Exact dimer ground states of a spin-½ chain with one dimer and a lone spin per cell

Each cell n ∈ ℤ has spins aₙ, bₙ and cₙ of length ½ (ħ = 1), in that order. With Tₙ = aₙ + bₙ,

H = D + λV, D = Σₙ 0.5 Tₙ², V = Σₙ [aₙ·Tₙ₊₁ + 2 cₙ·Tₙ − aₙ₊₁·Tₙ].

Singlets on these dimers have energy 0. Bracket the range −λ₋ ≤ λ ≤ λ₊ in which no state is lower.

Bounds are rounded outwards (lower ones down, upper ones up), but values after ≈ are rounded to the nearest. Percentages come from the printed bounds.

If C is a spin, or a sum of spins, outside a dimer of total spin T, and has length at most ℓ, then −r T²/2 ≤ C·T ≤ ℓ T²/2, with r = 1 for ℓ = ½ and ℓ + 1 otherwise, the triplet being the worst case. H ≥ 0 as long as each dimer's term in D pays for its terms in λV.

For λ > 0, the terms of V, grouped by dimer, obey (aₙ₋₁ + cₙ)·Tₙ + cₙ·Tₙ − aₙ₊₁·Tₙ ≥ −(2 + 1 + 1/2) Tₙ²/2, so λ₊ ≥ 2/7. H is also the sum of the translates of

0.06 T₁² + 0.31 T₂² + 0.13 T₃² + λ[0.54 a₁·T₂ + 0.46 a₂·T₃ + 0.24 c₁·T₁ + 1.18 c₂·T₂ + 0.58 c₃·T₃ − 0.26 a₂·T₁ − 0.74 a₃·T₂],

which on a₁…c₃ first turns negative at |λ| = 0.3322 for total spin ½, 0.3754 for 3/2, 0.5480 for 5/2 and 1.2005 for 7/2 (and no sooner for any other), so λ₊ ≥ 0.332.

Any state with ⟨λV⟩ < 0 wins once |λ| > ⟨D⟩/|⟨V⟩|. Trial states that gained little or nothing are left out. As a product state that repeats every two cells, couple a₁ with b₂ to a singlet, so that ⟨a₁·b₂⟩ = −3/4; likewise b₁ with c₁; likewise a₂ with c₂. Per cell this has ⟨D⟩ = 3/4 and ⟨V⟩ = −15/8, so λ₊ ≤ 2/5. The best state of a finite run, with singlets and unpolarized lone spins elsewhere, gives λ₊ ≤ 0.3845 on a₁…c₂ (total spin 0), 0.3746 on a₁…b₃ (0), 0.3665 on a₁…c₃ (½), 0.3619 on a₁…b₄ (½) and 0.3589 on a₁…c₄ (0). Matrix-product states of bond dimension χ give λ₊ ≤ 0.25241/0.70826 ≤ 0.3564 (χ = 8) and 0.25043/0.70906 ≤ 0.3532 (χ = 16). Sharing each term among its copies in a cluster, equally or optimally, gives these lower bounds on λ₊:

best cluster tried of each length | equal shares | optimized | short of 0.3532 by | time
a₁…b₂ | 0.228 | 0.309 | 13% | 0.02 s
a₁…c₂ | 0.309 | 0.309 | 13% | 0.03 s
a₁…a₃ | 0.305 | 0.315 | 11% | 0.03 s
a₁…b₃ | 0.249 | 0.327 | 7.4% | 0.06 s
a₁…c₃ | 0.319 | 0.332 | 6.0% | 0.09 s
a₁…a₄ | 0.320 | 0.334 | 5.4% | 0.2 s
a₁…b₄ | 0.271 | 0.339 | 4.0% | 1 s
a₁…c₄ | 0.324 | 0.341 | 3.5% | 5 s

So 0.341 ≤ λ₊ ≤ 0.3532. The lower bound comes from the row a₁…c₄, and the upper from the state with χ = 16, by separate certificates that are not printed.

For λ < 0, the terms of −V, grouped by dimer, obey aₙ₊₁·Tₙ − (aₙ₋₁ + cₙ)·Tₙ − cₙ·Tₙ ≥ −(1 + 1 + 1/2) Tₙ²/2, so λ₋ ≥ 2/5. H is also the sum of the translates of

0.175 T₁² + 0.25 T₂² + 0.075 T₃² + λ[0.45 a₁·T₂ + 0.55 a₂·T₃ + 0.9 c₁·T₁ + 1.1 c₂·T₂ − 0.6 a₂·T₁ − 0.4 a₃·T₂],

which on a₁…b₃ first turns negative at |λ| = 0.4951 for total spin 0, 0.4688 for 1, 0.4549 for 2 and 0.6358 for 3 (and no sooner for any other), so λ₋ ≥ 0.454.

As a product state that repeats every two cells, couple b₁ + c₁ (spin 1) with a₂ to total spin ½, pointing down, so that, for example, ⟨b₁·a₂⟩ = −1/2, ⟨bᶻ₁⟩ = −1/3 and ⟨aᶻ₂⟩ = 1/6; likewise b₂ + c₂ with a₃, pointing up. Per cell this has ⟨D⟩ = 29/36 and ⟨V⟩ = 19/18, so λ₋ ≤ 29/38 ≈ 0.7632. Finite runs give λ₋ ≤ 0.7494 on a₁…b₂ (total spin 3/2), 0.6181 on a₁…c₂ (2), 0.5747 on a₁…b₃ (2), 0.5437 on a₁…c₃ (5/2), 0.5288 on a₁…b₄ (5/2) and 0.5173 on a₁…c₄ (3). Matrix-product states give λ₋ ≤ 0.6509/1.2667 ≤ 0.5139 (χ = 4), 0.5572/1.1206 ≤ 0.4973 (χ = 8), 0.47225/0.96071 ≤ 0.4916 (χ = 16) and 0.47314/0.96926 ≤ 0.4882 (χ = 32). The shares printed above for a₁…b₃ are rounded, so its optimized bound below is higher. Clusters give these lower bounds on λ₋:

best cluster tried of each length | equal shares | optimized | short of 0.4882 by | time
a₁…b₂ | 0.374 | 0.429 | 12% | 0.03 s
a₁…c₂ | 0.438 | 0.438 | 10% | 0.03 s
a₁…a₃ | 0.396 | 0.446 | 8.6% | 0.04 s
a₁…b₃ | 0.383 | 0.456 | 6.6% | 0.05 s
a₁…c₃ | 0.437 | 0.461 | 5.6% | 0.1 s
a₁…a₄ | 0.4139 | 0.463 | 5.2% | 0.3 s
a₁…b₄ | 0.396 | 0.468 | 4.1% | 0.9 s
a₁…c₄ | 0.441 | 0.471 | 3.5% | 4 s

So 0.471 ≤ λ₋ ≤ 0.4882. The lower bound comes from the row a₁…c₄, and the upper from the state with χ = 32, by separate certificates that are not printed.